Weighted clusters for the SU(4) Heisenberg model on the bond-decorated lonsdaleite lattice, J = (1, 1)

SU(4) spins, each with four colours, sit on the infinite lonsdaleite lattice with an extra site on every bond. Its 3D cell has twelve sites (A1 to A4, B1 to B6, C1, C2), and B3(0,1,0) is B3 shifted by (0,1,0) cells. Each cell's 16 bonds form two symmetry classes:
class 1, J₁ = 1: A1–B1, A1–B2, A1–B3(0,1,0), A2–B1, A2–B2(1,0,0), A2–B3, A3–B4, A3–B5(−1,0,0), A3–B6, A4–B4, A4–B5, A4–B6(0,−1,0) (making sheets)
class 2, J₂ = 1: A1–C1, A2–C2, A3–C1, A4–C2(0,0,1) (making three-site paths)
H = Σ J Pᵢⱼ counts each bond once. Pᵢⱼ swaps two sites' colours. Bound the ground-state energy per site, e.

Bounds are rounded outwards (lower ones down, upper ones up), and a tiny safety margin can shift even round values. Gaps and percentages come from the printed numbers.

Let p₁, p₂ be the means of ⟨P⟩ over each class. Then e = p₁ + (1/3)p₂. The contents of Young diagrams with at most four rows show 3p₁ + p₂ ≥ −3 on a four-arm star (A1, B1, B2, C1, B3(0,1,0)). Multiplying by 1/3 gives e ≥ −1.0000.

Any state bounds e from above. These repeat a unit along the given cell vectors, perhaps with commuting or disjoint gates on top, so that interval arithmetic can evaluate them on the infinite lattice.
optimized unit | repeated by | e ≤
twelve unentangled spins | (1,0,0) (0,1,0) (0,0,1) | 10⁻⁶
one 8-site and one 4-site cluster | (1,0,0) (0,1,0) (0,0,1) | −0.6431
three 8-site clusters joined by six 2-site gates | (1,2,0) (1,0,0) (0,0,1) | −0.6703

For Anderson's cluster bound, spread one cell's total couplings, 12 for p₁ and 4 for p₂, over the matching terms in a cluster, to make an operator W. Averaged over its symmetry copies, ⟨W⟩ = 12e in the ground state, so e ≥ λ/12 for its lowest eigenvalue λ. The weights can be tuned, and other terms added with weights that cancel over equivalent places, since neither changes that average. These are five of 33 clusters tried with tuned weights, each the best trade-off of bound and simplicity in its size range, except III, picked as a weaker contrast:
I, A1 with its four neighbours: A1, C1, B1, B2, B3(0,1,0)
II, A1 with its four neighbours and two further sites: A1, B1, C1, B2, B3(0,1,0), A2, A3
III, B1 with its two neighbours and four further sites: B1, A1, A2, C1, C2, A3, A4(0,0,−1)
IV, A1 with its four neighbours and three further sites: A1, B1, C1, B2, B3(0,1,0), A3, A2(−1,0,0), A2(0,1,0)
V, A1 with its four neighbours and five further sites: A1, B1, C1, B2, B3(0,1,0), A2, A3, A2(−1,0,0), A2(0,1,0), B4

The table has certified lower bounds on e, with the number of free weights in brackets. The gap is from a row's best bound to the best trial state's energy, relative to 1.0036, that state's depth below the infinite-temperature energy 1/3.
cluster | sites | bonds by class | equal weights | tuned weights | added pair terms | added three-site terms | gap | seconds
I | 5 | 3+1 | −1.0001 | none free | none free | none free | 33% | <0.1
II | 7 | 4+2 | −1.0312 | −0.9365 (3) | −0.9317 (6) | −0.9272 (12) | 26% | 0.5
III | 7 | 2+4 | −1.2217 | −1.2038 (1) | none free | none free | 53% | 0.3
IV | 8 | 5+2 | −1.0083 | −0.9096 (3) | −0.9069 (7) | −0.9057 (17) | 23% | 0.9
V | 10 | 7+2 | −1.0105 | −0.8952 (5) | −0.8949 (16) | not run | 22% | 5
On V, tuned weights close 34% of the gap from −1.0105 and added pair terms 0.088%. The 5 sites of I beat the 7 of III by 0.2037.

Number the sites of V from 1 to 10. Each row's terms share its weight evenly.
for | terms | equal weight | mean in a ground state of that W | tuned weight
p₁ | 1–2 | 12/7 | −0.445 | 3.05
p₁ | 1–4, 1–5 | 24/7 | −0.594 | 6.09
p₁ | 2–6 | 12/7 | −0.946 | 0.94
p₁ | 4–8, 5–9 | 24/7 | −0.935 | 1.89
p₁ | 7–10 | 12/7 | −0.986 | 0.03
p₂ | 1–3 | 2 | −0.487 | 3.06
p₂ | 3–7 | 2 | −0.918 | 0.94
Equal weights let p₁ be −0.986 on 7–10 but −0.445 on the equivalent 1–2. Tuning gives these two terms the weights 0.030 and 3.1, and both means become −0.672 in a mixture of the tuned W's lowest states. For the Young diagrams [4,2,2,2], [4,3,2,1], [4,4,1,1], [5,2,2,1], [5,3,1,1], W's lowest levels are −10.7416, −10.7368, −10.7337, −10.7063, −10.6906, and no other sector goes below the least of them. With these rounded weights, interval Cholesky factorization proves W ≥ −10.7417, so e ≥ −0.8952.

That optimum still tells apart operators that the lattice makes equivalent. Added terms equalize the set below, the best of up to four tried, using two of the eleven further free weights.
added terms | mean beforehand | weight
P on 1–10 | 0.487 | 0.022
P on 2–7 | 0.313 | −0.007
P on 4–7, 5–7 | 0.309 | −0.015
The seven earlier weights are now 3.036, 6.072, 0.955, 1.911, 0.026, 3.052, 0.948. With this rounding, W ≥ −10.7382, so e ≥ −0.8949, a gain of 0.0003.

So −0.8949 ≤ e ≤ −0.6703, which is 0.6703 to 0.8949 below the unentangled state's 0.
uncertified mean | optimum of cluster V | best trial state | difference × coefficient in e
p₁ | −0.6711 | −0.4759 | 0.1952
p₂ | −0.6712 | −0.5835 | 0.0292
The last column adds up to 0.2244, which differs from cluster V's gap of 0.2246 owing to rounding.

Retuning cluster IV, without added terms, at other values of J₂ gives these bounds, beside its uncertified means:
J₂ | e ≥ | p₁ | p₂
0.25 | −0.7909 | −0.79 | −0.06
0.5 | −0.8116 | −0.73 | −0.50
0.75 | −0.8579 | −0.71 | −0.59
1.25 | −0.9650 | −0.68 | −0.68
1.5 | −1.0236 | −0.66 | −0.72
2 | −1.1481 | −0.63 | −0.77
Used as a trial state at another J₂, the original ground state has energy e + ((1/3)p₂)(J₂ − 1), which can't be below that row's bound. Since e ≤ −0.6703, J₂ = 0.25 gives p₂ ≤ (−0.7909 + 0.6703)/(−0.25) ≤ 0.483.